Do 4dπ and 4fπ cross in ClLi¹⁹⁺?

An electron in ℝ³ has H = −½Δ − 17/r_A − 3/r_B in atomic units, with A and B fixed R apart. In ξ = (r_A+r_B)/R and η = (r_B−r_A)/R, the level 4dπ has axial angular momentum m = 1, one node in ξ and one node in η, and 4fπ has m = 1, no node in ξ and 2 nodes in η (the names are those of the united atom). Are their energies E(R) ever equal?

Bounds are rounded outwards (lower ones down, upper ones up). The column "apart by at least" and the percentage come from the printed bounds.

4dπ starts from charge 20's 4d as −25/2 − (85/28)R². 3pπ and 4dπ never cross, so at large R they end at −289/18 (n = 3 on A) and −289/32 (n = 4 on A), 4dπ with parabolic numbers n₁ = 1, n₂ = 1. There it is about −289/32 − 3/R.
4fπ starts from charge 20's 4f as −25/2 − (85/56)R². 2pπ, 3dπ and 4fπ never cross, so at large R they end at −289/8 (n = 2 on A), −289/18 (n = 3 on A) and −289/32 (n = 4 on A), 4fπ with parabolic numbers n₁ = 0, n₂ = 2. There it is about −289/32 − 3/R − 36/(17R²).
These series put 4dπ lower at small R and 4fπ lower at large R.

With E = −2p²/R², 2r_Ar_B(H−E) is the sum of X = −∂(ξ²−1)∂ + 1/(ξ²−1) + p²(ξ²−1) − 20Rξ on ξ > 1 and Y = −∂(1−η²)∂ + 1/(1−η²) + p²(1−η²) − 14Rη on |η| < 1. 4dπ pairs X's second eigenvalue α with Y's second β, and 4fπ the lowest with the third. As α + β grows with p and vanishes at the level, a level is above a trial energy exactly when its α + β > 0 there. On Laguerre and Legendre series, X and Y are diagonal plus a sum of squares. Dropping the squares beyond a cut gives exact floors under α and β, and zeroing the coefficients beyond it gives ceilings.
At R = 0.15 and p = 0.3756, 4dπ has α ≤ −6.137 and β ≤ 6.130, so α + β ≤ −0.007; 4fπ has α ≥ −12.106 and β ≥ 12.111, so α + β ≥ 0.005. So 4dπ < −2(0.3756/0.15)² < 4fπ.
At R = 0.25 and p = 0.627, 4dπ has α ≥ −6.339 and β ≥ 6.348, so α + β ≥ 0.009; 4fπ has α ≤ −12.326 and β ≤ 12.312, so α + β ≤ −0.014. So 4fπ < −2(0.627/0.25)² < 4dπ.
Hence they cross between 0.15 and 0.25. At 0.25, cuts at N Laguerre and L Legendre terms give:
N | L | 4fπ | 4dπ | apart by at least | time
3 | 4 | [−12.88, −12.57] | [−13.13, −12.47] | overlap | 10 ms
4 | 6 | [−12.5939, −12.5935] | [−12.5695, −12.5673] | 0.024 | 10 ms
5 | 6 | [−12.5938, −12.5936] | [−12.5692, −12.5689] | 0.0244 | 10 ms

Bisecting [0.15, 0.25], with cuts that enclose each level to 1/30 of their difference before rounding:
R | 4dπ | 4fπ | lower | N, L (each the larger of the two levels')
0.2 | [−12.5667, −12.5665] | [−12.5604, −12.5603] | 4dπ | 6, 6
0.22 | [−12.5698, −12.5696] | [−12.5729, −12.5728] | 4fπ | 6, 6
0.21 | [−12.5685, −12.5684] | [−12.5665, −12.5664] | 4dπ | 6, 6
0.215 | [−12.56917, −12.56915] | [−12.56963, −12.56960] | 4fπ | 7, 7
0.212 | [−12.5688, −12.5687] | [−12.5678, −12.5677] | 4dπ | 7, 7
0.214 | [−12.569036, −12.569034] | [−12.568979, −12.568976] | 4dπ | 9, 7
0.2145 | [−12.56911, −12.56909] | [−12.56930, −12.56929] | 4fπ | 8, 7
A crossing lies in [0.214, 0.2145], a range of 0.23%. The product RE falls as R grows, by the virial theorem, so the energy there is between 0.2145×(−12.57)/0.214 ≥ −12.600 and 0.214×(−12.569)/0.2145 ≤ −12.539, using long cuts for 4dπ's floor at 0.2145 and its ceiling at 0.214.

There, uncertified, 4dπ has kinetic energy 12.60, ⟨ξ⟩ = 4.83 and ⟨η⟩ = −0.05 in its eigenfunctions of X and Y, and 4fπ has 12.71, 6.51 and −0.05, so the slopes differ by 0.11/0.214 ≈ 0.51. Both have m = 1, yet the non-crossing rule fails, because α is a further conserved quantity: about −6.26 for 4dπ and −12.2 for 4fπ.

Since RE falls, on a stretch [x, y] the difference 4dπ − 4fπ is at least (y × 4dπ's floor at y − x × 4fπ's ceiling at x)/y:
on [0.485, 0.5], (0.485×12.81 − 0.5×12.31)/0.5 ≥ 0.115;
on [0.471, 0.485], (0.471×12.79 − 0.485×12.33)/0.485 ≥ 0.0908;
on [0.459, 0.471], (0.459×12.78 − 0.471×12.36)/0.471 ≥ 0.0943;
on [0.448, 0.459], (0.448×12.77 − 0.459×12.38)/0.459 ≥ 0.0839;
on [0.438, 0.448], (0.438×12.76 − 0.448×12.39)/0.448 ≥ 0.0851;
on [0.4285, 0.438], (0.4285×12.75 − 0.438×12.41)/0.438 ≥ 0.0634;
on [0.4198, 0.4285], (0.4198×12.74 − 0.4285×12.42)/0.4285 ≥ 0.0613;
on [0.25, 0.25034], (0.25×12.593 − 0.25034×12.57)/0.25034 ≥ 0.00589.
With 100 more such stretches, not shown, that excludes a crossing from 0.25 to 0.5.